Weighted cluster bounds for the t–J model on the Lieb lattice at n = 1/2

Spin-½ electrons move on an infinite two-dimensional lattice with sites A, B and C in each cell, and the operators c are projected so that no site is doubly occupied. Each cell's bonds, with the far end's cell offset in brackets, are A–B, A–C, B–A(1,0), C–A(0,1). Coordination numbers are 4 for A, and 2 for B and C.

  H = Σ_bonds [−t T_ij + J(S_i·S_j − (1/4) n_i n_j)],

with T_ij = Σ_σ (c†_iσ c_jσ + h.c.), n_i = n_i↑ + n_i↓ and S_i the spin at i. Here t = 1 and J = 0.3. There are n = 1/2 electrons per site, or 3/2 per cell, and e is the ground-state energy per site. How well do clusters of 2 to 10 sites bound e from below?

Bounds are rounded outwards (lower ones down, upper ones up). Unless stated otherwise, gaps and percentages come from the printed numbers.

Single bonds. First write H as a sum of two-site operators h.
  4 per cell (1 = A, 2 = B): h = −T_12 + 0.3 S_1·S_2 − 0.075 n_1 n_2. With N = 0 to 2 electrons the lowest levels are 0, −1 and −0.3.
The minima add, so e ≥ 4 × (−1)/3 ≥ −1.3334.

Upper bounds come from trial states. Uncorrelated sites, filled at random, have energy −0.025. A Fermi sea with one fixed spin direction on each site (a net spin of 0.25 per site) gives e ≤ −0.6387. Separate strips holding 15/16 of the bonds, in matrix-product states of bond dimension 120, give e ≤ −0.6902. A gap is the distance from a lower bound to −0.6902, relative to the energy −0.025 + 0.6902 = 0.6652 gained over the uncorrelated sites.

Anderson's clusters. Averaging a ground state over the lattice's symmetries keeps its energy and gives equivalent terms equal means. The equivalent sites are B ~ C. So if a cluster operator h has the same total coefficient, for each type of term, as one cell of H − μ Σ n_i, then 3e − 1.5μ = ⟨h⟩, which is at least the lowest level λ of h over all sectors of particle number and Sᶻ. Each bound has its own best μ, and a cluster's means refer to a mixture of the lowest states of h with the right density. The table gives the lower bound on e when each total is shared equally, and when the shares are optimized. Sites are named by position, so B10 is site B of cell (1,0).
row | sites | shape | bonds | largest sector | equal weights | optimized | gap | seconds
(a) | A00 B00 C00 | path | 2 | 6 | −0.9955 | −0.9955 | 46% | <0.1
(b) | A00 B00 A10 | path | 2 | 6 | −0.9981 | −0.9981 | 46% | <0.1
(c) | B01 C10 A11 B11 | star | 3 | 12 | −0.9558 | −0.9558 | 40% | <0.1
(d) | A00 B00 C00 A01 | path | 3 | 12 | −1.0369 | −0.9942 | 46% | <0.1
(e) | B01 C10 A11 B11 C11 | star | 4 | 30 | −0.8403 | −0.8403 | 23% | <0.1
(f) | A01 B01 C10 A11 B11 C11 | tree | 5 | 90 | −0.8995 | −0.8200 | 20% | 0.2
(g) | B00 B01 A10 B10 C10 A11 B11 | tree | 6 | 210 | −0.8887 | −0.8678 | 27% | 0.3
(h) | A01 B01 A10 C10 A11 B11 C11 | tree | 6 | 210 | −0.8967 | −0.8110 | 18% | 0.4
(i) | A00 B00 C00 A01 B01 A10 C10 A11 | 8-ring | 8 | 560 | −0.9016 | −0.9016 | 32% | 0.1
(j) | A01 B01 A10 C10 A11 B11 C11 A12 | tree | 7 | 560 | −0.9224 | −0.8053 | 17% | 0.7
(k) | A00 B00 C00 A01 B01 C01 A10 C10 A11 | 8-ring, one dangling site | 9 | 1680 | −0.8768 | −0.8563 | 25% | 2
(l) | A01 B01 A10 C10 A11 B11 C11 A12 A21 | tree | 8 | 1680 | −0.9103 | −0.8011 | 17% | 1
(m) | A01 B01 C01 A02 B02 C10 A11 B11 C11 A12 | 8-ring, two dangling sites | 10 | 4200 | −0.8656 | −0.8099 | 18% | 6
With equal weights (d), (f), (g), (h), (i), (j), (k), (l) and (m) each lose to some smaller cluster. Optimized, (f) with 6 sites beats every equal-weight row. At equal size, optimized (j) beats (i) and (l) beats (k) despite having fewer bonds.

Number the sites as listed, from 1. Row (d) has bonds 12 13 34. Its optimized weights, at μ = 0, round to
  h = −0.95 T_12 − 1.81 T_13 − 1.24 T_34 + 0.51 S_1·S_2 + 0.25 S_1·S_3 + 0.44 S_3·S_4 − 0.25 n_1 n_2 + 0.1 n_1 n_3 − 0.15 n_3 n_4 + 0.06 n_1 − 0.06 n_4 + 0.02 n_2 − 0.02 n_3.
With 0, 1, 2, … electrons the lowest levels are about 0.00, −2.33, −2.982, −2.81, −1.03. The proved minimum gives e ≥ −2.9825/3 ≥ −0.9942.

Row (f) has bonds 12 24 34 45 46. Its optimized weights, at μ = 0.07, round to
  h = −0.39 T_12 − 1.1 T_24 − 2.51(T_34 + T_45 + T_46)/3 + 0.64 S_1·S_2 + 0.7 S_2·S_4 − 0.14(S_3·S_4 + S_4·S_5 + S_4·S_6)/3 − 0.34 n_1 n_2 − 0.03 n_2 n_4 + 0.07(n_3 n_4 + n_4 n_5 + n_4 n_6)/3 + 0.29 n_1 − 0.36 n_4 + 0.43 n_2 − 0.57(n_3 + n_5 + n_6)/3.
The levels are about 0.00, −2.02, −2.564, −2.565, −2.567, −2.572, −1.20. The proved minimum gives e ≥ [−2.5716 + 0.07 × 1.5]/3 = −0.8222. A separate certificate, not shown, has less rounded coefficients, and its own minimum over all particle numbers gives −0.8200.

Row (l) has bonds 12 25 34 45 56 57 69 78. In its certificate, at μ = −0.15, h is the sum over rows of the coefficient times the average of the operators.
operators | equal share | mean at equal shares (uncertified) | optimized coefficient, rounded
T_ij, total −4:
  T_12, T_34, T_69, T_78 | 1/2 | 0.85 | −0.66
  T_25, T_45, T_56, T_57 | 1/2 | 0.46 | −3.34
S_i·S_j, total 1.2:
  S_1·S_2, S_3·S_4, S_6·S_9, S_7·S_8 | 1/2 | −0.03 | 0.95
  S_2·S_5, S_4·S_5, S_5·S_6, S_5·S_7 | 1/2 | −0.08 | 0.25
n_i n_j, total −0.3:
  n_1 n_2, n_3 n_4, n_6 n_9, n_7 n_8 | 1/2 | 0.08 | −0.43
  n_2 n_5, n_4 n_5, n_5 n_6, n_5 n_7 | 1/2 | 0.23 | 0.13
n_i on A, total 0.15:
  n_1, n_3, n_8, n_9 | 4/5 | 0.56 | 0.46
  n_5 | 1/5 | 0.58 | −0.31
The terms that leave no choice add 0.3(n_2 + n_4 + n_6 + n_7)/4.
The levels are about 0.00, −1.80, −2.179, −2.178, −2.178, −2.178, −2.137, −2.10, −2.06, −0.58. The proved minimum gives e ≥ [−2.1786 − 0.15 × 1.5]/3 = −0.8012. A separate certificate with less rounded coefficients gives −0.8011. Equal weights let ⟨T_12⟩ exceed ⟨T_25⟩ by 0.39, and the optimum brings both to about 0.57.

Reweighting (l) gains 0.1092, or 50% of its gap at equal weights. By the unrounded bounds of separate runs, reweighting only T_ij gives 93% of that gain, only n_i n_j gives 20%, only S_i·S_j gives 5% and only n_i gives under 1%. Reweighting all but T_ij gives 80%, all but n_i n_j gives over 99%, all but S_i·S_j gives 97% and all but n_i gives 99%.

The gap 0.1109 of (l) splits among the terms of H by the difference of their uncertified means:
term | coefficient per site | mean in the bound | in the best trial state | part of the gap
T_ij | −4/3 | 0.5653 | 0.4902 | 0.100
S_i·S_j | 0.4 | −0.0692 | −0.0412 | 0.011
n_i n_j | −0.1 | 0.1974 | 0.2021 | −0.0005

Result: −0.8011 ≤ e ≤ −0.6902, a gap of 17%. The lower bound comes from the separate certificate for row (l). The best mean-field energy found, −0.6387, is too high by 0.0515 to 0.1624.